Using the spin of an open shell in a 2-RDM bound: 7 electrons in 6 orbitals of the radical C#C[O] with its C2–O bond stretched to 1.65 Å

The radical C₂HO (SMILES C#C[O], with its heavy atoms numbered from the left), with its C2–O bond stretched from 1.18 to 1.65 Å. It lies along z. Bond lengths in Å: C1–C2 1.25. We keep 7 electrons in 6 localized ROHF/6-31G orbitals of the doublet, and freeze the other 14. Filled in the mean field: 1 = px(O), 2 = σ(C2–O), 3 = πx(C1–C2). Half filled: 4 = py(O). Empty: 5 = σ*(C2–O), 6 = πx*(C1–C2).

H = Σ h_pq E_pq + ½ Σ (pq|rs)(E_pq E_rs − δ_qr E_ps), where E_pq = a_p†a_q + b_p†b_q, and a and b annihilate up and down electrons. Our bounds are for this finite model, defined by these rounded integrals, with h_pq = h_qp, (pq|rs) = (qp|rs) = (rs|pq) and all others zero. All energies are in millihartree.
h11 = −3611, h22 = −3745, h33 = −2233, h44 = −3617, h55 = −3169, h66 = −2029, h13 = −68, h16 = −153, h25 = 417, h36 = 372
(11|11) = 787, (11|22) = 566, (11|33) = 229, (11|44) = 712, (11|55) = 564, (11|66) = 256, (22|22) = 659, (22|33) = 328, (22|44) = 566, (22|55) = 637, (22|66) = 368, (33|33) = 474, (33|44) = 231, (33|55) = 346, (33|66) = 480, (44|44) = 796, (44|55) = 566, (44|66) = 256, (55|55) = 652, (55|66) = 389, (66|66) = 509
(12|12) = 34, (13|13) = 2, (14|14) = 39, (15|15) = 25, (16|16) = 13, (23|23) = 14, (24|24) = 31, (25|25) = 199, (26|26) = 23, (34|34) = 1, (35|35) = 15, (36|36) = 143, (45|45) = 26, (46|46) = 1, (56|56) = 27
(11|13) = 3, (11|16) = 72, (11|25) = −189, (11|36) = −60, (22|13) = 13, (22|16) = 24, (22|25) = −45, (22|36) = −109, (33|13) = −3, (33|16) = −24, (33|25) = 88, (33|36) = 3, (44|13) = 3, (44|16) = 62, (44|25) = −192, (44|36) = −55, (55|13) = 11, (55|16) = 26, (55|25) = −34, (55|36) = −116, (66|13) = −1, (66|16) = −24, (66|25) = 98, (66|36) = −11
(12|15) = −25, (12|23) = 8, (12|26) = −7, (12|35) = 6, (12|56) = −12, (13|25) = 6, (13|36) = −15, (14|46) = 5, (15|23) = 1, (15|26) = −4, (15|35) = 1, (15|56) = 2, (16|25) = −38, (16|36) = −5, (23|26) = −16, (23|35) = 14, (23|56) = −18, (24|45) = −26, (25|36) = −40, (26|35) = −17, (26|56) = 24, (35|56) = −19

How cheaply can we narrow the window on the energy E of the lowest doublet, and how much comes from its spin alone? The variational 2-RDM (two-electron reduced density matrix) lower bound, or bootstrap, is a semidefinite program. Its unknowns are the one- and two-body moments (expectation values), and it minimizes ⟨H⟩ under conditions that the true state meets. The moments that it finds, the minimizer, need not be those of any state. They can be taken real, and averaged over spin rotations and the changes of orbitals' signs that leave H unchanged. For an open shell, averaging over rotations makes the program smaller but the bound weaker. We start with the sum rules ⟨N⟩ = 7, ⟨E_pq N⟩ = 7⟨E_pq⟩ and ⟨S²⟩ = ¾, and with ⟨O†O⟩ ≥ 0 for every O that removes two electrons (the P condition), adds two (Q) or moves one (G). Our plan from the start is to take the state with Sz = S in place of the average over rotations. In the first step we compare that with some cheap conditions, and then we set a target for the gap. At each later step we try further conditions, going on to larger ones, up to a limit, if none gains much. We shortlist them by their results, and from that list keep the cheapest that meets the target, or else the cheapest that gains at least half as much as the best.

For orbital 1, say, α1 = a1†a1, β1 = b1†b1, α1′ = 1 − α1, n1 = E11, m1 = 2 − n1, q1 = n1 − 1, S1 is its spin, and z1, s1 and d1 project on zero, single and double occupation. A configuration lists the number of electrons in each orbital. The upper bound comes from a trial state, here the lowest doublet eigenvector, at −13605.07. Its main configurations, with their weights rounded down, are 222100 92.9%, 220102 3.3%, 202120 2.2%, 212110 0.52%, 211111 0.36%, 112111 0.24%. Numbers are computed in floating point unless they are called proved. Proved bounds are rounded outwards. Unproved energies and gains can be off by 1 in their last digit, as we round them so that they add up. Working uses the printed numbers, an expectation value given without working uses the unrounded moments, and a 0 may be a small number rounded.

Step 1. P, Q and G give −13619.50, which leaves a gap of 14.43. We show a few of the moments, rounded, in units of 10⁻³. We mostly pick ones that differ a lot from the trial state's, or that a test below depends on.
moment | meaning | trial state | minimizer
q4 | excess electrons in py(O) | 0 | 446
s4 | py(O) singly occupied | 1000 | 547
m1n6 | holes in px(O) times electrons in πx*(C1–C2) | 5 | 64
m3n6 | holes in πx(C1–C2) times electrons in πx*(C1–C2) | 144 | 177
S3·S4 | spin correlation of πx(C1–C2) and py(O) | 0 | 14
S4·S6 | spin correlation of py(O) and πx*(C1–C2) | −1 | 5
E52 | an electron from σ(C2–O) to σ*(C2–O) | −4 | 16
Against the trial state, the minimizer changes the terms of H that move no electrons by +35.7. Among the others, it saves most on moving an electron from σ(C2–O) to σ*(C2–O) (−15.5), then an electron from px(O) to πx(C1–C2) (−10.6), then an electron from px(O) to πx*(C1–C2) (−6.0).

In this step we search separately for inequalities that involve the total spin, and reserve up to two numbered tests for them, even if other kinds of test promise more. To find the other numbered tests, we scan thousands of simple inequalities and equations at the minimizer, and pick a few that it breaks, favouring short ones with a large estimated gain.

(1) While py(O) holds one electron, the other orbitals have spin 0 or 1, to make ½ in all. Then S4·S = ½(S² + S4² − (S − S4)²) is ¾ or −¼. So S4·S ≤ ¾ s4.
⟨S4·S⟩ = ⟨¾ s4 + S1·S4 + S2·S4 + S3·S4 + S4·S5 + S4·S6⟩ = ¾(547) + 1 + (−2) + 14 + 1 + 5 ≈ 429
⟨¾ s4 − S4·S⟩ = ¾(547) − 429 = −18.75, which is impossible. The trial state gives 5.8.

(2) Let T = S2 + S4, the spin of σ(C2–O) and py(O), and R = S − T. They must couple to spin ½, so T·S = ½(S² + T² − R²) is 0 if T² = 0, and otherwise has these ranges: T² = ¾, −¼ to ¾; T² = 2, −½ to 1. So T² − T·S ≥ 0.
⟨T·R⟩ = ⟨S1·S2 + S2·S3 + S2·S5 + S2·S6 + S1·S4 + S3·S4 + S4·S5 + S4·S6⟩ = −1 + (−2) + (−6) + 3 + 1 + 14 + 1 + 5 = 15
With T·S = T² + T·R, ⟨T² − T·S⟩ = ⟨−T·R⟩ = −15, which is impossible. The trial state gives 6.4. Mixing in 15/21.4 ≈ 70% of the trial state would repair it, so alone it can close at most that much of the gap.

(3) An odd number of electrons in px(O), πx(C1–C2) and πx*(C1–C2) leaves a net spin. With Y = m1 + m3 − n6 − 1 and T = S1 + S3 + S6, Y + 2Tz is odd, so its square is at least 1, and averaging over rotations gives 3Y² + 4T² ≥ 3.
⟨Y²⟩ = ⟨1 − m1 − m3 + 3 n6 + 2 z1 + 2 z3 + 2 d6 + 2 m1m3 − 2 m1n6 − 2 m3n6⟩ = 1000 − 417 − 129 + 3(93) + 2(3) + 2(43) + 2(43) + 2(38) − 2(64) − 2(177) = 505
⟨T²⟩ = ⟨¾ s1 + ¾ s3 + ¾ s6 + 2 S1·S3 + 2 S1·S6 + 2 S3·S6⟩ = ¾(412) + ¾(44) + ¾(8) + 2(−8) + 2(−15) + 2(0) = 302
⟨3Y² + 4T² − 3⟩ = 3(505) + 4(302) − 3000 = −277, which is impossible. The trial state gives 26.1.

Erdahl's T1 condition is ⟨O†O + OO†⟩ ≥ 0 for any sum O of products of three annihilators. The three-body terms cancel. T2 is like T1, but for products of a creator followed by two annihilators. Braces limit O to some orbitals. Three sets in braces give the orbitals for each of O's three factors. Doublet or quartet limits O to that spin. We can ask that a few orbitals have a positive reduced density matrix, with only the electron numbers and spins that the other orbitals can complete. Its higher moments are new unknowns, shared with any other condition on those orbitals.
A condition's cost is its number of Lagrange multipliers: one for an equation or inequality, and r(r + 1)/2 for each spin block with r rows, which makes 2034 for P, Q and G. Its least eigenvalue is that of its matrix at the current minimizer, in the moments' units, with a row for each distinct product of operators. Its gain is the rise in the bound when we add it and solve again. A density matrix has a row for each allowed state. Higher moments are chosen to make the least eigenvalue as large as possible, even where kept conditions share them.
Instead of averaging over rotations, we can take the member |ψ⟩ of the multiplet with Sz = S. Its up and down moments are then separate unknowns, the sum rules say that N↑ − 4, N↓ − 3 and S₊ = Σ a_p†b_p annihilate it, and each block has one change in Sz instead of one spin.
To search for good orbitals for a type of condition, we estimate the gains of many choices, solve with up to three of the most promising, and list the best. Other candidates may just take the orbitals of a numbered test. In all we solve with 14 conditions, and list 10.
condition | cost | least eigenvalue | gain
(2) alone | 1 | – | 0.11
(3) alone | 1 | – | 0.45
(1) for every choice of orbitals | 6 | – | 0.25
(2) for every choice of orbitals | 15 | – | 0.18
(3) for every choice of orbitals | 20 | – | 0.47
density matrix of {1,3,6} | 104 | −0.79 | 2.25
quartet T1 | 210 | −12 | 1.37
T1 on {1,2,4,5} | 220 | −12 | 1.58
quartet T2 on {1,2,5,6}†{1,3,5,6}{2,3,5,6} | 820 | −12 | 2.93
P, Q and G for Sz = S | 5772 | – | 6.79
Taking Sz = S gains most in this table, but we put a low cap on the others' cost. Adding all of T1 instead would gain 7.41 at a cost of 2695. As planned, we take Sz = S from now on, and the gap falls to 7.64. We set a target of 0.5.

Step 2. The unit is now 10⁻⁴.
moment | meaning | trial state | minimizer
s4 | py(O) singly occupied | 10000 | 7299
m2q4 | holes in σ(C2–O) times excess electrons in py(O) | 0 | 356
α1 − β1 | spin density of px(O) | 9 | 2396
α4 − β4 | spin density of py(O) | 9923 | 7216
E52 | an electron from σ(C2–O) to σ*(C2–O) | −42 | 34

(4) X = β4 + β5 − β2′ takes integer values, so X(X − 1) ≥ 0.
⟨½X(X − 1)⟩ = ⟨β2′ − β2′β4 − β2′β5 + β4β5⟩ = 337 − 269 − 326 + 175 = −83, which is impossible. The trial state gives 11.4.

(5) In a doublet, the spins of σ(C2–O) and σ*(C2–O) are correlated equally along every axis, since 3 S2z S5z − S2·S5 has spin 2, which can't couple ½ to ½.
⟨3 S2z S5z − S2·S5⟩ = ⟨−½ α2′α5 + ½ β2′α5 + ½ α2′β5 + a2†b5†b2a5 − ½ β2′β5⟩ = −½(316) + ½(297) + ½(262) + 23 − ½(326) = −18.5, which is impossible.

Spin-resolved P, Q and G count only the part of O|ψ⟩ whose spin equals its Sz = M ≥ 0. With O′ = [S₊, O] and O″ = [S₊, O′], its squared norm is ⟨O†O⟩ − ⟨O′†O′⟩/(2M + 2) + ⟨O″†O″⟩/(2(2M + 2)(2M + 3)). The quadrupole sum rules say that all two-body operators of spin 2 have zero expectation in a doublet.
We solve with 13 conditions, and list 10.
condition | cost | least eigenvalue | gain
(4) alone | 1 | – | 0.07
quadrupole sum rules | 120 | – | 0.75
density matrix of {1,2,5} | 218 | – | 0.62
density matrix of {2,4,5} | 218 | – | 0.43
T2 on {1,3,4,6}†{2,5}{2,5} | 440 | −108 | 1.04
spin-resolved P | 786 | −14 | 0.10
spin-resolved Q | 786 | −24 | 0.06
T1 on {3,5}{2,5,6}{1,2,5,6} | 1350 | −94 | 2.61
T2 on {1,2,5} | 1422 | −101 | 0.28
spin-resolved G | 3294 | −89 | 0.89
We keep T1 on {3,5}{2,5,6}{1,2,5,6}, and the gap falls to 5.03.

Step 3.
moment | meaning | trial state | minimizer
s4 | py(O) singly occupied | 10000 | 7291
m2n5 | holes in σ(C2–O) times electrons in σ*(C2–O) | 1051 | 1141
α1 − β1 | spin density of px(O) | 9 | 2429
α4 − β4 | spin density of py(O) | 9923 | 7184
E31 | an electron from px(O) to πx(C1–C2) | 47 | 705

(6) This tests the amplitude for moving a pair from px(O) to σ*(C2–O) with the T1 operators u = b2a5b5, v = a1b1b2 and w = b2a4b4, writing (u,v) for ⟨u†v + vu†⟩.
(u,u) = ⟨β2α5β5 + β2′α5′β5′⟩ = ⟨β2′ − β2′α5 − β2′β5 + α5β5⟩ = 325 − 293 − 296 + 269 = 5
(v,v) = ⟨α1β1β2 + α1′β1′β2′⟩ = ⟨1 − α1′ − β1′ − β2′ + α1′β1′ + α1′β2′ + β1′β2′⟩ = 10000 − 78 − 2507 − 325 + 20 + 28 + 81 = 7219
(w,w) = ⟨β2α4β4 + β2′α4′β4′⟩ = ⟨β2′ − β2′α4 − β2′β4 + α4β4⟩ = 325 − 280 − 156 + 2697 = 2586
(u,v) = ⟨a5†b5†b1a1⟩ = −341
(u,w) = ⟨a5†b5†b4a4⟩ = −245
(v,w) = ⟨a4†b4†b1a1⟩ = 12
For O = 16u + v + w, (O,O) = 256(5) + 7219 + 2586 + 32(−341) + 32(−245) + 2(12) = −7643, which is impossible. The trial state gives 4446. So alone it can close at most 7643/12089 ≈ 63% of the gap.

We solve with 18 conditions, and list 12.
condition | cost | least eigenvalue | gain
(6) alone | 1 | – | 0.28
T2 on {1,2} | 116 | 55 | 0.00
quadrupole sum rules | 120 | – | 0.52
density matrix of {1,3,6} | 218 | – | 0.76
T2 on {1,3,6}†{2,5}{2,5} | 252 | −19 | 0.13
T1 on {3}{1,3,6}{2,5,6} | 410 | −24 | 0.45
T1 on {1,2,4,5} | 620 | −35 | 0.45
spin-resolved P | 786 | −9.9 | 0.02
spin-resolved Q | 786 | −5.3 | 0.05
T1 on {1,2,3,5,6} | 2660 | −51 | 1.97
spin-resolved G | 3294 | −27 | 0.41
T2 on {1,2,3,5,6}†{5,6}{2,5,6} | 3320 | −21 | 0.18
We keep T1 on {1,2,3,5,6}, and the gap falls to 3.06.

Step 4.
moment | meaning | trial state | minimizer
s4 | py(O) singly occupied | 10000 | 6899
α1 − β1 | spin density of px(O) | 9 | 2821
α4 − β4 | spin density of py(O) | 9923 | 6813
E31 | an electron from px(O) to πx(C1–C2) | 47 | 765
E54² | a pair from py(O) to σ*(C2–O) | 0 | −597
Against the trial state, the minimizer changes the terms of H that move no electrons by +15.4. Among the others, it saves most on moving an electron from px(O) to πx(C1–C2) (−6.2), then an electron from σ(C2–O) to σ*(C2–O) (−4.9), then an electron from px(O) to πx*(C1–C2) (−3.0).

(7) This tests the amplitude for moving a pair from py(O) to σ*(C2–O) with the T1 operators u = b2a5b5 and v = b2a4b4.
(u,u) = ⟨β2α5β5 + β2′α5′β5′⟩ = ⟨β2′ − β2′α5 − β2′β5 + α5β5⟩ = 315 − 285 − 289 + 269 = 10
(v,v) = ⟨β2α4β4 + β2′α4′β4′⟩ = ⟨β2′ − β2′α4 − β2′β4 + α4β4⟩ = 315 − 277 − 156 + 3080 = 2962
(u,v) = ⟨a5†b5†b4a4⟩ = −298
For O = 12u + v, (O,O) = 144(10) + 2962 + 24(−298) = −2750, which is impossible. The trial state gives 947.

T2′ extends T2 by letting each of its two squares add its own single annihilators, on any of the same orbitals, to O.
We solve with 19 conditions, and list 12. From a long list like this one we also drop some at random, but never the best of all.
condition | cost | least eigenvalue | gain
(7) with any coefficients | 3 | −20 | 0.15
T1 on {2}{4,5}{4,5} | 32 | −20 | 0.15
quadrupole sum rules | 120 | – | 0.46
density matrix of {1,3,6} | 218 | – | 0.07
T1 on {1,2,4,5} | 620 | −29 | 0.39
spin-resolved P | 786 | −1.2 | 0.00
spin-resolved Q | 786 | −5.6 | 0.07
spin-resolved G | 3294 | −28 | 0.25
T2 on {1,2,4,5} | 8432 | −31 | 0.32
all of T1 | 8610 | −32 | 0.62
T2′ on {1,2,4,5,6}†{2,5}{2,3,4,5,6} | 17516 | −42 | 0.58
T2′ on {1,2,3,4,5,6}†{1,2,5,6}{1,2,4,5,6} | 50532 | −68 | 2.34
The last addition has cut the gain of the density matrix of {1,3,6} from 0.76 to 0.07. We keep T2′ on {1,2,3,4,5,6}†{1,2,5,6}{1,2,4,5,6}, and the gap falls to 0.72.

Step 5.
moment | meaning | trial state | minimizer
q4 | excess electrons in py(O) | 0 | 1841
s4 | py(O) singly occupied | 10000 | 8154
α1 − β1 | spin density of px(O) | 9 | 1688
α4 − β4 | spin density of py(O) | 9923 | 8078
E31 | an electron from px(O) to πx(C1–C2) | 47 | 457

(8) In a doublet, the spins of px(O) and py(O) are correlated equally along every axis, since 3 S1z S4z − S1·S4 has spin 2, which can't couple ½ to ½.
⟨3 S1z S4z − S1·S4⟩ = ⟨−½ α1′α4 + ½ β1′α4 + ½ α1′β4 + a1†b4†b1a4 − ½ β1′β4⟩ = −½(42) + ½(1725) + ½(27) + (−7) − ½(1710) = −7, which is impossible.

condition | cost | least eigenvalue | gain
quadrupole sum rules | 120 | – | 0.09
spin-resolved P | 786 | −0.41 | 0.01
spin-resolved Q | 786 | −0.74 | 0.01
spin-resolved G | 3294 | −3.6 | 0.02
T2 on {1,3,4,6} | 8432 | −5.5 | 0.01
all of T1 | 8610 | −4.9 | 0.06
T2 on {1,2,3,5,6} | 33350 | −13 | 0.14
We keep the quadrupole sum rules, and the gap falls to 0.63.

Step 6.
moment | meaning | trial state | minimizer
q4 | excess electrons in py(O) | 0 | 1611
s4 | py(O) singly occupied | 10000 | 8385
α1 − β1 | spin density of px(O) | 9 | 1479
α4 − β4 | spin density of py(O) | 9923 | 8308
E31 | an electron from px(O) to πx(C1–C2) | 47 | 407

(9) This tests the amplitude for moving a pair from px(O) to σ(C2–O) with the T1 operators u = a2b2b5, v = a4b4b5, w = a1b1b5 and x = a3b3b5.
(u,u) = ⟨α2β2β5 + α2′β2′β5′⟩ = ⟨β5 + α2′β2′ − α2′β5 − β2′β5⟩ = 7
(v,v) = ⟨α4β4β5 + α4′β4′β5′⟩ = ⟨1 − α4 − β4 − β5 + α4β4 + α4β5 + β4β5⟩ = 56
(w,w) = ⟨α1β1β5 + α1′β1′β5′⟩ = ⟨β5 + α1′β1′ − α1′β5 − β1′β5⟩ = 217
(x,x) = ⟨α3β3β5 + α3′β3′β5′⟩ = ⟨β5 + α3′β3′ − α3′β5 − β3′β5⟩ = 598
(u,v) = ⟨a4†b4†b2a2⟩ = 13
(u,w) = ⟨a2†b2†b1a1⟩ = 30
(u,x) = ⟨a3†b3†b2a2⟩ = 32
(v,w) = ⟨a4†b4†b1a1⟩ = 2
(v,x) = ⟨a4†b4†b3a3⟩ = −4
(w,x) = ⟨a3†b3†b1a1⟩ = 16
For O = 19u − 4v − 3w − x, (O,O) = 361(7) + 16(56) + 9(217) + 598 − 152(13) − 114(30) − 38(32) + 24(2) + 8(−4) + 6(16) = −526, which is impossible. The trial state gives 403. So alone it can close at most 526/929 ≈ 57% of the gap.

We solve with 9 conditions, and list 8.
condition | cost | least eigenvalue | gain
(9) alone | 1 | – | 0.01
density matrix of {1,2,4} | 218 | – | 0.00
T1 on {5}{1,2,3,4}{1,2,3,4} | 548 | −2.1 | 0.01
spin-resolved P | 786 | −0.39 | 0.01
spin-resolved Q | 786 | −0.95 | 0.01
spin-resolved G | 3294 | −1.2 | 0.02
T2 on {1,3,4,6} | 8432 | −1.9 | 0.00
T2 on {1,2,3,5,6} | 33350 | −9.4 | 0.11
We keep T2 on {1,2,3,5,6}, and the gap falls to 0.52.

We stop here, at our limit of six steps.

The bound falls short of the target. All three spin-resolved conditions and the quadrupole sum rules, in place of our additions, would leave 6.25. Leaving out each addition in turn would lose 0.00, 0.13, 0.75, 0.06 and 0.11. For comparison, P, Q and G for Sz = S would leave 2.44 with all of T1 at a cost of 8610, or 0.16 with all of T2′ at a cost of 109632.

For the conditions that we kept, the Lagrange multipliers write H as a constant plus terms with nonnegative expectation values (a sum-of-squares certificate, too long to print). Rounding them and the trial state, checking in exact arithmetic and rounding the result outwards proves −13605.60 ≤ E ≤ −13605.07.
Evaluating the certificate in the trial state shows where the remaining gap is, rounded so as to add up: 0.04 in P, 0.03 in Q, 0.10 in G, 0.08 in T1 on {1,2,3,5,6}, 0.18 in T2′ on {1,2,3,4,5,6}†{1,2,5,6}{1,2,4,5,6} and 0.09 in T2 on {1,2,3,5,6}. The other conditions have under 0.01 each.